Ground state of a quantum graph with one independent loop and five Dirichlet ends

The wires are AB, AC, AD, CE, EG, GI, GJ, BO, CO, DO, EO of length 1; BF, DF, EH, FO of length 3. On each, the Hamiltonian is −d²/dx². At an end marked O, ψ = 0. At the vertices A to J, ψ is continuous and its outgoing slopes add up to zero. Bound the lowest level λ₁.

Bounds are rounded outwards (lower ones down, upper ones up), and the tabulated energies are rounded up. Gaps come from the printed bounds.

The total length is 23, and cutting EG, EH, GI or GJ would isolate a part from O, so rearrangement onto an interval with one free end gives λ₁ ≥ π²/2116 ≥ 0.00466.

The torsion function w solves −w″ = 1. Its vertex values, named after the vertices, obey Σ(own − neighbour's)/ℓ = Σℓ/2, summed over a vertex's wires, of lengths ℓ:

6A − 2B − 2C − 2D = 3
−6A + 14B − 2F = 15
−2A + 6C − 2E = 3
−6A + 14D − 2F = 15
−3C + 10E − 3G − H = 9
−2B − 2D + 6F = 27
−2E + 6G − 2I − 2J = 3
−2E + 2H = 9
−2G + 2I = 1
−2G + 2J = 1

So (A, B, C, D, E, F, G, H, I, J) = (1385, 1251, 1182, 1251, 1690, 2247, 2475, 3103, 2632, 2632)/314.

wire | ℓ | w, with x from the first end | maximum | ∫w | ∫w²
AB | 1 | 1385/314 + 23x/314 − x²/2 | 4.414 at x = 23/314 | 4.28 | 18.34
AC | 1 | 1385/314 − 23x/157 − x²/2 | 4.411 at A | 4.17 | 17.43
AD | 1 | 1385/314 + 23x/314 − x²/2 | 4.414 at x = 23/314 | 4.28 | 18.34
BF | 3 | 1251/314 + 803x/314 − x²/2 | 7.254 at x = 803/314 | 18.96 | 122.68
CE | 1 | 591/157 + 665x/314 − x²/2 | 5.382 at E | 4.66 | 21.90
DF | 3 | 1251/314 + 803x/314 − x²/2 | 7.254 at x = 803/314 | 18.96 | 122.68
EG | 1 | 845/157 + 3x − x²/2 | 7.882 at G | 6.72 | 45.62
EH | 3 | 845/157 + 3x − x²/2 | 9.882 at H | 25.15 | 216.18
GI | 1 | 2475/314 + x − x²/2 | 8.382 at I | 8.22 | 67.52
GJ | 1 | 2475/314 + x − x²/2 | 8.382 at J | 8.22 | 67.52
BO | 1 | 1251/314 − 547x/157 − x²/2 | 3.984 at B | 2.08 | 5.63
CO | 1 | 591/157 − 1025x/314 − x²/2 | 3.764 at C | 1.97 | 5.05
DO | 1 | 1251/314 − 547x/157 − x²/2 | 3.984 at D | 2.08 | 5.63
EO | 1 | 845/157 − 1533x/314 − x²/2 | 5.382 at E | 2.77 | 10.11
FO | 3 | 2247/314 − 139x/157 − x²/2 | 7.156 at F | 12.98 | 69.34

For a positive function, the least value of −w″/w is a lower bound (Barta), so λ₁ ≥ 1/max w ≥ 0.1011. As a trial state, w gives λ₁ ≤ ∫w/∫w² ≈ 125.5/814.0, at most 0.1542.

Grounding one more vertex (ψ = 0 there) gives a lowest level of at most λ₂. The new torsion function peaks at 9 for A, 9.493 for B, 8 for C, 9.493 for D, 6.902 for E, 9.648 for F, 7.055 for G, 7.142 for H, 7.888 for I and 7.888 for J. With E grounded it has A = 165/49, B = 171/49, C = 159/98, D = 171/49, F = 669/98, G = 5/2, H = 9/2, I = 3, J = 3 and peaks on BF and on DF, so Barta gives λ₂ ≥ 0.144.

With more digits, the energy of w is 125.477/813.976 ≈ 0.15415, and its variance is 23/813.976 − 0.15415² ≈ 0.00449. Temple's inequality needs λ₂ above that energy, so 0.144 is of no use with w. Each further step solves −v″ = w and replaces w by v. The table gives its energy and variance, and Temple's bound both with λ₂ ≥ 0.144 and with λ₂ ≥ 0.189, which an exact count of levels proves.

step | upper | variance | lower, with 0.144 | with 0.189 | smaller gap/upper | time so far
1 | 0.15416 | 0.00449 | no bound | 0.0252 | 84% | <1 ms
2 | 0.14691 | 0.000361 | no bound | 0.1383 | 5.9% | 2 ms
3 | 0.1439 | 0.00019 | no bound | 0.1396 | 3.0% | 4 ms
4 | 0.142053 | 0.0001098 | 0.0856 | 0.1397 | 1.7% | 6 ms

With the bound on λ₂ at 1.33 times the last energy, this converges slowly. On a wire of length ℓ, a solution of energy k² is fixed by its end values, which allows an exact count. The number of levels below k² is Σ⌊kℓ/π⌋ plus the number of negative Gaussian pivots of the vertex matrix with diagonal Σ cot kℓ and off-diagonals −1/sin kℓ.

Here every kℓ is below π, so only the pivots count.

k | pivots, A to J | count
0.3738 | 7.65, 4.60, 6.46, 4.17, 6.91, 0.697, 6.55, 0.271, 1.27, 0.00064 | 0
0.3739 | 7.65, 4.60, 6.46, 4.17, 6.91, 0.695, 6.54, 0.270, 1.27, −0.00081 | 1

The count alone gives 0.139726 ≤ λ₁ ≤ 0.139802.